Free energy of the repulsive lattice gas on the square lattice

The infinite square lattice has a site at each integer (x,y). Bonds join sites that differ by (1,0) or (0,1). Each site holds n = 0 or 1 particles. The Boltzmann weight has a factor (2/5)^(nᵢnⱼ) for each bond and 4^nᵢ for each site. Bound κ = lim Z^(1/N), where Z sums these weights on a rectangle of N sites with free boundaries. The free energy per site is −kT ln κ.

Bounds are rounded outwards (lower ones down, upper ones up). Gaps and percentages come from the printed numbers.

Let λₙ and μₙ be the growth factors of Z per row on an open strip and on a cylinder, with rows of n sites. Building Z column by column instead uses a matrix S that is symmetric, because the weights are mirror symmetric. Rayleigh's principle for S, with half of a strip as trial vector, gives κ^(n−m) ≥ λₙ/λₘ for odd m < n, and tr Sⁿ gives κⁿ ≤ μₙ for even n (Calkin–Wilf).

Each growth factor is the top eigenvalue of a transfer matrix T. Rows equivalent under spatial symmetry form one class. Entry (i, j) sums the weights of all rows of class j that can follow one of class i.

Strip of 1, on 0, 1: 5T = [5 20; 5 8], so λ₁ = (13 + √409)/10 ≈ 3.3224.
Strip of 2, on 00, 01, 11: 125T = [125 1000 800; 125 700 320; 125 400 128] maps (20, 13, 8) to (21900, 14160, 8724), so 14160/13 ≤ 125λ₂ ≤ 21900/20. Numerically, λ₂ ≈ 8.7243.
Cylinder of 2, joined both ways round, on 00, 01, 11: 625T = [625 5000 1600; 625 3500 640; 625 2000 256] maps (36, 25, 16) to (173100, 120240, 76596), so 76596/16 ≤ 625μ₂ ≤ 120240/25. Numerically, μ₂ ≈ 7.6916.
Strip of 3, on 000, 001, 010, 011, 101, 111: 3125T = [3125 25000 12500 40000 50000 32000; 3125 17500 12500 28000 20000 12800; 3125 25000 5000 16000 50000 12800; 3125 17500 5000 11200 20000 5120; 3125 10000 12500 16000 8000 5120; 3125 10000 5000 6400 8000 2048] maps (57, 36, 41, 25, 23, 15) to (4220625, 2672625, 3025125, 1829925, 1711425, 1117845), so 1829925/25 ≤ 3125λ₃ ≤ 1117845/15. Numerically, λ₃ ≈ 23.676.
Cylinder of 3, on 000, 001, 011, 111: 15625T = [15625 187500 300000 64000; 15625 150000 180000 25600; 15625 112500 96000 10240; 15625 75000 48000 4096] maps (30, 21, 14, 9) to (9182250, 6369150, 4267410, 2752614), so 6369150/21 ≤ 15625μ₃ ≤ 9182250/30. Numerically, μ₃ ≈ 19.467.

Each eigenvalue lies between a Rayleigh quotient and the largest ratio (Tv)ᵢ/vᵢ of a positive vector (Collatz–Wielandt), and what follows uses those enclosures unrounded, or the exact values. The table skips some odd n, takes the best m, and gives the least gap so far in ln κ over the estimated entropy, Δ ≈ 0.630 per site.
n | m | κ ≥ | κ ≤ | gap/Δ | time
2 | 1 | 2.6259 | 2.7734 | 8.7% | <0.01 s
3 | 1 | 2.6695 | – | 6.1% | <0.01 s
4 | 3 | 2.7014 | 2.7057 | 0.25% | <0.01 s
5 | 3 | 2.7023 | – | 0.20% | <0.01 s
6 | 5 | 2.70294 | 2.70314 | 0.012% | <0.01 s
8 | 7 | 2.702969 | 2.702983 | 0.00082% | <0.01 s
10 | 9 | 2.7029703 | 2.7029715 | 7.0×10⁻⁵% | 0.01 s
12 | 11 | 2.702970378 | 2.702970474 | 5.6×10⁻⁶% | 0.05 s
14 | 13 | 2.7029703790 | 2.7029703881 | 5.3×10⁻⁷% | 0.2 s

Parity matters here: λ₃/λ₂ = 2.714 exceeds κ and μ₃^(1/3) = 2.690 is below κ. In ln κ, the row n = 4 lies 0.092% of Δ below the best lower bound and 0.16% above the best upper one, whereas the naive λ₄^(1/4) = 2.828 lies 7.2% above the upper.

Altogether 0.9943513086 ≤ ln κ ≤ 0.9943513121. Averaging each interaction independently, like Pauling, gives κ ≈ 5 × (77/125)² = 1.8973, whose logarithm lies 56% of Δ below the lower bound.